CO₃²⁹⁺ as an irregular planar cluster: a lower bound from the local energy, built term by term

An electron moves around these fixed nuclei, with positions (x, y, z) in bohr:
  1: charge 6 at (−0.29, 0, 0)
  2: charge 8 at (−0.06, −0.11, 0)
  3: charge 8 at (0.18, −0.05, 0)
  4: charge 8 at (0.01, 0.16, 0)
E is the ground-state energy. In atomic units, without the constant repulsion between the nuclei, H = −∇²/2 + V, where V is the sum over the nuclei of −(charge)/(distance from the nucleus). Write Δ for ∇².
A variational calculation with many Gaussians gives E ≈ −125.2 (computed). The task is to prove a lower bound without a basis set.

Terms that are alike share a coefficient, and are written as sums:
  Σ is over all the nuclei
  Σ_A is over nucleus 1
  Σ_B is over nucleus 2
  Σ_C is over nucleus 3
  Σ_D is over nucleus 4
  Σ_K is over the pair (1, 2), 0.25 apart
  Σ_L is over the pair (2, 3), 0.25 apart
  Σ_M is over the pair (3, 4), 0.27 apart
  Σ_N is over the pair (2, 4), 0.28 apart
  Σ_O is over the pair (1, 4), 0.34 apart
Inside a sum, a is the electron's distance from the first nucleus and b from the second. So |∇a| = 1 and Δa = 2/a, and c = ∇a·∇b is the cosine of the angle between the directions to the two nuclei. Also r² = x² + y² + z².

The local energy of φ = exp(−S) is
  W = Hφ/φ = V + ΔS/2 − |∇S|²/2.
For any state ψ, integration by parts gives ⟨ψ|H − W|ψ⟩ = ∫|∇ψ − ψ∇φ/φ|²/2 ≥ 0, so E ≥ inf W (Barta's inequality). Here S must be finite inside the region. It may have cusps, but no kink across a surface, which would add a delta function to W. W is concave in the coefficients of S, so optimizing them is a convex problem with one constraint for each configuration, and only a few constraints are active. Adding a multiple of f to S changes W at the rate Δf/2 − ∇S·∇f. It can raise the best bound by at most its coefficient times the sum of these rates, weighted by the active constraints' Lagrange multipliers. Limits are for ε → 0⁺. Where W diverges, the constraint is that its leading coefficient is not negative, and the rates are those of that coefficient. The rates use the printed coefficients. Multipliers and optimized values are only computed. The multipliers add up to 1, apart from those where W diverges, and negligible ones are left out. “Proved” means that W ≥ the bound was verified for all configurations by interval arithmetic on boxes, with 1/r as a coordinate far away, and with each pole bounded through its coefficient. Proved bounds are rounded down, and the gaps and their percentages come from the bounds and E as printed.

Start with S = α Σ_A(a) + β Σ_B(a) + γ Σ_C(a) + δ Σ_D(a), a product of orbitals on all the nuclei. W's poles at the nuclei must not be negative, so α ≥ 6, β ≥ 8, γ ≥ 8 and δ ≥ 8. But far away all the ∇a are parallel, so |∇S|² tends to at least 900, and the best bound is only −450. S needs each cusp only near its own nucleus.

Each new term comes from a scan of simple ones, with additive constants sized from the variational calculation. Every candidate in turn is added, with all the coefficients roughly optimized, and one is picked by how close its bound comes to the computed E, with a penalty for a long formula. The other candidates shown are sampled afterwards, favouring those that gain, but leaving out any that beat it or nearly tie. Pairs of the candidates shown are tried too, though some may be skipped. A pair is kept only if it looks clearly better than those tried that include the term picked and have no tiny coefficient. The search also tries dropping a term that it added earlier, or changing any additive constant in it. These tries are reported only when they are adopted.

Round 1. About 420 candidates are tried for a term ηf, including these:
  f = Σ_O(ln(a² + b²)), Δf = Σ_O(12/(a² + b²) − 4a²/(a² + b²)² − 4b²/(a² + b²)² − 8abc/(a² + b²)²).
  f = ln(Σ(exp(−8a))), for which, with m for the sum, ∇m = Σ((−8 exp(−8a))∇a), Δm = Σ((64 − 16/a) exp(−8a)) and Δf = Δm/m − |∇m|²/m².
  f = Σ_N((a − b)⁴), Δf = Σ_N(8(a − b)³/a − 8(a − b)³/b + 24(1 − c)(a − b)²).
  f = Σ_K(ln(a + b)), Δf = Σ_K(2/(a(a + b)) + 2/(b(a + b)) − 2(1 + c)/(a + b)²).
  f = Σ_D(a²/(0.5 + a)), Δf = Σ_D(6/(0.5 + a) − 6a/(0.5 + a)² + 2a²/(0.5 + a)³).
With all the coefficients optimized again:
  f | best η | bound
  Σ_O(ln(a² + b²)) | no gain (meaning under about 1% of what is left to gain)
  ln(Σ(exp(−8a))) | −1.2 | −131
  Σ_N((a − b)⁴) | −91 | −208
  Σ_K(ln(a + b)) | 0.70 | −408
  Σ_D(a²/(0.5 + a)) | −5.4 | −344
Keep ln(Σ(exp(−8a))), so that S = α Σ_A(a) + β Σ_B(a) + γ Σ_C(a) + δ Σ_D(a) + η ln(Σ(exp(−8a))).
With η = −1.16, δ = 1.08, γ = 0.8, β = 2 and α = 0.06, E ≥ −131.3 is proved, which leaves a gap of 6.1 to the computed E.
At the optimum, the active constraints are:
  (1) (−0.005, −0.015, 0.107), 0.15 from nucleus 2: multiplier 0.66
  (2) (−0.11, −0.16, 0), 0.071 from nucleus 2: multiplier 0.21
  (3) (0.012, 0.205, 0), 0.045 from nucleus 4: multiplier 0.08
  (4) (0.21, −0.05, 0), 0.030 from nucleus 3: multiplier 0.05

Round 2. About 360 candidates are tried for a term ζf, including these:
  f = Σ_M((a − b)²/(a + b)²), Δf = Σ_M(4(a − b)/(a(a + b)²) − 4(a − b)/(b(a + b)²) + 4(1 − c)/(a + b)² − 4(a − b)²/(a(a + b)³) − 4(a − b)²/(b(a + b)³) + 12(1 + c)(a − b)²/(a + b)⁴).
  f = Σ_M(ln(0.05 + ab)), Δf = Σ_M(2a/(b(0.05 + ab)) + 2b/(a(0.05 + ab)) + 2c/(0.05 + ab) − a²/(0.05 + ab)² − b²/(0.05 + ab)² − 2abc/(0.05 + ab)²).
  f = Σ_N((a − b)⁴).
  f = Σ_N(1/(0.02 + ab)), Δf = Σ_N(−2a/(b(0.02 + ab)²) − 2b/(a(0.02 + ab)²) − 2c/(0.02 + ab)² + 2a²/(0.02 + ab)³ + 2b²/(0.02 + ab)³ + 4abc/(0.02 + ab)³).
  f = ln(30 Σ_A(exp(−8a)) + Σ_B(exp(−8a)) + Σ_C(exp(−8a)) + Σ_D(exp(−8a))).
  f = ln(0.5 Σ_A(exp(−8a)) + Σ_B(exp(−8a)) + Σ_C(exp(−8a)) + Σ_D(exp(−8a))).
  f = Σ_N(1/(0.05 + ab)), Δf = Σ_N(−2a/(b(0.05 + ab)²) − 2b/(a(0.05 + ab)²) − 2c/(0.05 + ab)² + 2a²/(0.05 + ab)³ + 2b²/(0.05 + ab)³ + 4abc/(0.05 + ab)³).
The rates are left out, because not all their weighted sums are reliable.
With all the coefficients optimized again:
  f | best ζ | bound
  Σ_M((a − b)²/(a + b)²) | no gain
  Σ_M(ln(0.05 + ab)) | 0.11 | −130.9
  Σ_N((a − b)⁴) | −2.0 | −130.7
  Σ_N(1/(0.02 + ab)) | 0.00045 | −130.9
  ln(30 Σ_A(exp(−8a)) + Σ_B(exp(−8a)) + Σ_C(exp(−8a)) + Σ_D(exp(−8a))) | no gain
  ln(0.5 Σ_A(exp(−8a)) + Σ_B(exp(−8a)) + Σ_C(exp(−8a)) + Σ_D(exp(−8a))) | −1.7 | −129.3
  Σ_N(1/(0.05 + ab)) | 0.0059 | −130.9
Keep ln(0.5 Σ_A(exp(−8a)) + Σ_B(exp(−8a)) + Σ_C(exp(−8a)) + Σ_D(exp(−8a))), so that S = α Σ_A(a) + β Σ_B(a) + γ Σ_C(a) + δ Σ_D(a) + η ln(Σ(exp(−8a))) + ζ ln(0.5 Σ_A(exp(−8a)) + Σ_B(exp(−8a)) + Σ_C(exp(−8a)) + Σ_D(exp(−8a))).
With ζ = −1.7, η = 0.58, δ = 0.97, γ = 1.2, β = 1.3 and α = 0.96, E ≥ −129.5 is proved, which leaves a gap of 4.3.
At the optimum, the active constraints are:
  (1) (−0.005, −0.017, 0.099), 0.15 from nucleus 2: multiplier 0.54
  (2) (−0.05, −0.173, 0), 0.064 from nucleus 2: multiplier 0.15
  (3) (−0.14, 0, 0.07), 0.15 from nucleus 2: multiplier 0.15
  (4) (0.23, −0.06, 0), 0.051 from nucleus 3: multiplier 0.09
  (5) (0.03, 0.2, 0), 0.045 from nucleus 4: multiplier 0.07

Round 3. About 350 candidates are tried for a term κf, including these:
  f = ln(Σ_A(exp(−8a)) + Σ_B(exp(−8a)) + Σ_C(exp(−8a)) + 30 Σ_D(exp(−8a))).
  f = ln(0.03 Σ_A(exp(−4a)) + Σ_B(exp(−4a)) + Σ_C(exp(−4a)) + Σ_D(exp(−4a))).
  f = Σ_K(ln(0.02 + ab)), Δf = Σ_K(2a/(b(0.02 + ab)) + 2b/(a(0.02 + ab)) + 2c/(0.02 + ab) − a²/(0.02 + ab)² − b²/(0.02 + ab)² − 2abc/(0.02 + ab)²).
  f = Σ_L(1/(a + b)), Δf = Σ_L(−2/(a(a + b)²) − 2/(b(a + b)²) + 4(1 + c)/(a + b)³).
  f = Σ_K((a − b)³), Δf = Σ_K(−6a²/b + 30a + 6b²/a − 30b − 12ac + 12bc).
  f = x/√(0.05 + r²), Δf = 3r²x/((0.05 + r²)²√(0.05 + r²)) − 5x/((0.05 + r²)√(0.05 + r²)).
  f = √(0.05 + r²), Δf = 3/√(0.05 + r²) − r²/((0.05 + r²)√(0.05 + r²)).
With all the coefficients optimized again:
  f | rates at (1), (2), (3), (4), (5) | weighted sum | best κ | bound
  ln(Σ_A(exp(−8a)) + Σ_B(exp(−8a)) + Σ_C(exp(−8a)) + 30 Σ_D(exp(−8a))) | −10.2, 43.9, −0.915, 40.2, −79.8 | −1.0 | no gain
  ln(0.03 Σ_A(exp(−4a)) + Σ_B(exp(−4a)) + Σ_C(exp(−4a)) + Σ_D(exp(−4a))) | −0.78, 0.12, 5.2, −0.86, −11 | −0.47 | −0.48 | −129.2
  Σ_K(ln(0.02 + ab)) | −1.3, 8.1, 14, −50, −46 | −5.1 | −0.043 | −129.2
  Σ_L(1/(a + b)) | 27, 53, 45, 110, 51 | 43 | 0.013 | −128.8
  Σ_K((a − b)³) | 0.40, −0.80, 0.10, −0.31, 0.10 | 0.090 | no gain
  x/√(0.05 + r²) | 1.2, 0.97, 26, −30, −13 | 1.1 | no gain
  √(0.05 + r²) | 2.9, −2.4, 0.87, −5.6, −3.9 | 0.56 | 2.1 | −128.5
Keep √(0.05 + r²), so that S = α Σ_A(a) + β Σ_B(a) + γ Σ_C(a) + δ Σ_D(a) + η ln(Σ(exp(−8a))) + ζ ln(0.5 Σ_A(exp(−8a)) + Σ_B(exp(−8a)) + Σ_C(exp(−8a)) + Σ_D(exp(−8a))) + κ√(0.05 + r²).
With κ = 2, ζ = −1.4, η = 0.18, δ = 0.3, γ = 0.4, β = 0.73 and α = 0.45, E ≥ −128.6 is proved, which leaves a gap of 3.4.

Round 4. The term ln(Σ(exp(−8a))) now adds little, as the others alone can reach −128.5.
Drop it, so that S = α Σ_A(a) + β Σ_B(a) + γ Σ_C(a) + δ Σ_D(a) + ζ ln(0.5 Σ_A(exp(−8a)) + Σ_B(exp(−8a)) + Σ_C(exp(−8a)) + Σ_D(exp(−8a))) + κ√(0.05 + r²).
With κ = 2, ζ = −1.22, δ = 0.3, γ = 0.4, β = 0.8 and α = 0.37, E ≥ −128.7 is proved, which leaves a gap of 3.5.
At the optimum, the active constraints are:
  (1) (0.131, 0.093, 0), 0.14 from nucleus 4: multiplier 0.443
  (2) (−0.085, −0.17, 0), 0.065 from nucleus 2: multiplier 0.29
  (3) (−0.1, 0, 0.07), 0.14 from nucleus 2: multiplier 0.26
  (4) (0.02, −0.16, 0), 0.094 from nucleus 2: multiplier 0.007

Round 5. About 380 candidates are tried for a term ηf, including these:
  f = Σ_M(a/(0.5 + b)), Δf = Σ_M(2/(a(0.5 + b)) − 2a/(b(0.5 + b)²) − 2c/(0.5 + b)² + 2a/(0.5 + b)³).
  f = ln(Σ_A(exp(−15a)) + Σ_B(exp(−15a)) + 1.5 Σ_C(exp(−15a)) + Σ_D(exp(−15a))).
  f = Σ_L((a − b)²/(a + b)²), Δf = Σ_L(4(a − b)/(a(a + b)²) − 4(a − b)/(b(a + b)²) + 4(1 − c)/(a + b)² − 4(a − b)²/(a(a + b)³) − 4(a − b)²/(b(a + b)³) + 12(1 + c)(a − b)²/(a + b)⁴).
  f = Σ_L(ab/(a + b)), Δf = Σ_L(2a/(b(a + b)) + 2b/(a(a + b)) + 2c/(a + b) − 2a(2 + c)/(a + b)² − 2b(2 + c)/(a + b)² + 4ab(1 + c)/(a + b)³).
  f = ln(0.1 Σ_A(exp(−4a)) + Σ_B(exp(−4a)) + Σ_C(exp(−4a)) + Σ_D(exp(−4a))).
With all the coefficients optimized again:
  f | rates at (1), (2), (3), (4) | weighted sum | best η | bound
  Σ_M(a/(0.5 + b)) | 7.8, −2.9, −4.5, 5.7 | 1.5 | 0.047 | −128.5
  ln(Σ_A(exp(−15a)) + Σ_B(exp(−15a)) + 1.5 Σ_C(exp(−15a)) + Σ_D(exp(−15a))) | 35, −35, 41, 14 | 16 | 0.085 | −127.8
  Σ_L((a − b)²/(a + b)²) | −1.3, 9.3, 5.8, 35 | 3.9 | 0.013 | −128.5
  Σ_L(ab/(a + b)) | 0.69, 0.91, −0.24, −0.77 | 0.50 | 0.088 | −128.5
  ln(0.1 Σ_A(exp(−4a)) + Σ_B(exp(−4a)) + Σ_C(exp(−4a)) + Σ_D(exp(−4a))) | −4.3, 4.0, −0.54, −1.9 | −0.90 | −1.5 | −127.6
Keep ln(0.1 Σ_A(exp(−4a)) + Σ_B(exp(−4a)) + Σ_C(exp(−4a)) + Σ_D(exp(−4a))), so that S = α Σ_A(a) + β Σ_B(a) + γ Σ_C(a) + δ Σ_D(a) + ζ ln(0.5 Σ_A(exp(−8a)) + Σ_B(exp(−8a)) + Σ_C(exp(−8a)) + Σ_D(exp(−8a))) + κ√(0.05 + r²) + η ln(0.1 Σ_A(exp(−4a)) + Σ_B(exp(−4a)) + Σ_C(exp(−4a)) + Σ_D(exp(−4a))).
With η = −1.5, κ = 4, ζ = −0.94, δ = −1.5, γ = −1, β = −1.13 and α = 0.23, E ≥ −127.7 is proved, which leaves a gap of 2.5.

Round 6. About 350 candidates are tried for a term νf, including these:
  f = ln(Σ_A(exp(−6a)) + Σ_B(exp(−6a)) + 0.5 Σ_C(exp(−6a)) + Σ_D(exp(−6a))).
  f = ln(Σ_A(exp(−6a)) + 0.1 Σ_B(exp(−6a)) + Σ_C(exp(−6a)) + Σ_D(exp(−6a))).
  f = y/√(0.02 + r²), Δf = 3r²y/((0.02 + r²)²√(0.02 + r²)) − 5y/((0.02 + r²)√(0.02 + r²)).
  f = Σ_K(ln(0.05 + ab)), Δf = Σ_K(2a/(b(0.05 + ab)) + 2b/(a(0.05 + ab)) + 2c/(0.05 + ab) − a²/(0.05 + ab)² − b²/(0.05 + ab)² − 2abc/(0.05 + ab)²).
  f = x²y²/(0.05 + r²)², Δf = 2x²/(0.05 + r²)² + 2y²/(0.05 + r²)² − 44x²y²/(0.05 + r²)³ + 24r²x²y²/(0.05 + r²)⁴.
  f = Σ_M((a − b)⁴), Δf = Σ_M(8(a − b)³/a − 8(a − b)³/b + 24(1 − c)(a − b)²).
With all the coefficients optimized again:
  f | best ν | bound
  ln(Σ_A(exp(−6a)) + Σ_B(exp(−6a)) + 0.5 Σ_C(exp(−6a)) + Σ_D(exp(−6a))) | −0.39 | −126.97
  ln(Σ_A(exp(−6a)) + 0.1 Σ_B(exp(−6a)) + Σ_C(exp(−6a)) + Σ_D(exp(−6a))) | 0.054 | −127.58
  y/√(0.02 + r²) | no gain
  Σ_K(ln(0.05 + ab)) | 0.056 | −127.53
  x²y²/(0.05 + r²)² | no gain
  Σ_M((a − b)⁴) | no gain
Keep ln(Σ_A(exp(−6a)) + Σ_B(exp(−6a)) + 0.5 Σ_C(exp(−6a)) + Σ_D(exp(−6a))), so that S = α Σ_A(a) + β Σ_B(a) + γ Σ_C(a) + δ Σ_D(a) + ζ ln(0.5 Σ_A(exp(−8a)) + Σ_B(exp(−8a)) + Σ_C(exp(−8a)) + Σ_D(exp(−8a))) + κ√(0.05 + r²) + η ln(0.1 Σ_A(exp(−4a)) + Σ_B(exp(−4a)) + Σ_C(exp(−4a)) + Σ_D(exp(−4a))) + ν ln(Σ_A(exp(−6a)) + Σ_B(exp(−6a)) + 0.5 Σ_C(exp(−6a)) + Σ_D(exp(−6a))).
With ν = −0.4, η = −1.7, κ = 5, ζ = −0.7, δ = −2.15, γ = −1.42, β = −1.76 and α = −0.15, E ≥ −127.03 is proved, which leaves a gap of 1.8.
At the optimum, the active constraints are:
  (1) (−0.109, −0.061, 0.117), 0.14 from nucleus 2: multiplier 0.54
  (2) (0.234, 0.006, 0), 0.078 from nucleus 3: multiplier 0.18
  (3) (0.12, 0.07, 0), 0.13 from nucleus 3: multiplier 0.17
  (4) (−0.033, −0.094, 0), 0.031 from nucleus 2: multiplier 0.09
  (5) (−0.1, −0.03, 0), 0.089 from nucleus 2: multiplier 0.02

Round 7. About 330 candidates are tried for a term τf, including these:
  f = Σ_O((a − b)⁴), Δf = Σ_O(8(a − b)³/a − 8(a − b)³/b + 24(1 − c)(a − b)²).
  f = ln(Σ_A(exp(−10a)) + 0.5 Σ_B(exp(−10a)) + Σ_C(exp(−10a)) + Σ_D(exp(−10a))).
  f = ln(Σ_A(exp(−6a)) + Σ_B(exp(−6a)) + Σ_C(exp(−6a)) + 5 Σ_D(exp(−6a))).
  f = Σ_M((a − b)⁴).
With all the coefficients optimized again:
  f | rates at (1), (2), (3), (4), (5) | weighted sum | best τ | bound
  Σ_O((a − b)⁴) | 0.027, −0.28, −0.39, 0.0024, 0.012 | −0.10 | −2.6 | −126.87
  ln(Σ_A(exp(−10a)) + 0.5 Σ_B(exp(−10a)) + Σ_C(exp(−10a)) + Σ_D(exp(−10a))) | 34, −0.66, −6.6, −140, −14 | 4.2 | 0.18 | −126.63
  ln(Σ_A(exp(−6a)) + Σ_B(exp(−6a)) + Σ_C(exp(−6a)) + 5 Σ_D(exp(−6a))) | 17, 15, −20, −64, −18 | 2.4 | 0.18 | −126.69
  Σ_M((a − b)⁴) | 0.0058, 0.26, 0.0015, 0.011, 0.019 | 0.052 | no gain
Keep ln(Σ_A(exp(−10a)) + 0.5 Σ_B(exp(−10a)) + Σ_C(exp(−10a)) + Σ_D(exp(−10a))), so that S = α Σ_A(a) + β Σ_B(a) + γ Σ_C(a) + δ Σ_D(a) + ζ ln(0.5 Σ_A(exp(−8a)) + Σ_B(exp(−8a)) + Σ_C(exp(−8a)) + Σ_D(exp(−8a))) + κ√(0.05 + r²) + η ln(0.1 Σ_A(exp(−4a)) + Σ_B(exp(−4a)) + Σ_C(exp(−4a)) + Σ_D(exp(−4a))) + ν ln(Σ_A(exp(−6a)) + Σ_B(exp(−6a)) + 0.5 Σ_C(exp(−6a)) + Σ_D(exp(−6a))) + τ ln(Σ_A(exp(−10a)) + 0.5 Σ_B(exp(−10a)) + Σ_C(exp(−10a)) + Σ_D(exp(−10a))).
With τ = 0.18, ν = −0.66, η = −1.7, κ = 5, ζ = −0.84, δ = −2.4, γ = −1.365, β = −2.408 and α = −0.14, E ≥ −126.67 is proved, which leaves a gap of 1.5.

In all, S = −0.14 Σ_A(a) − 2.408 Σ_B(a) − 1.365 Σ_C(a) − 2.4 Σ_D(a) − 0.84 ln(0.5 Σ_A(exp(−8a)) + Σ_B(exp(−8a)) + Σ_C(exp(−8a)) + Σ_D(exp(−8a))) + 5√(0.05 + r²) − 1.7 ln(0.1 Σ_A(exp(−4a)) + Σ_B(exp(−4a)) + Σ_C(exp(−4a)) + Σ_D(exp(−4a))) − 0.66 ln(Σ_A(exp(−6a)) + Σ_B(exp(−6a)) + 0.5 Σ_C(exp(−6a)) + Σ_D(exp(−6a))) + 0.18 ln(Σ_A(exp(−10a)) + 0.5 Σ_B(exp(−10a)) + Σ_C(exp(−10a)) + Σ_D(exp(−10a)))
gives E ≥ −126.67. The gap is 1.2% of the binding energy, −E.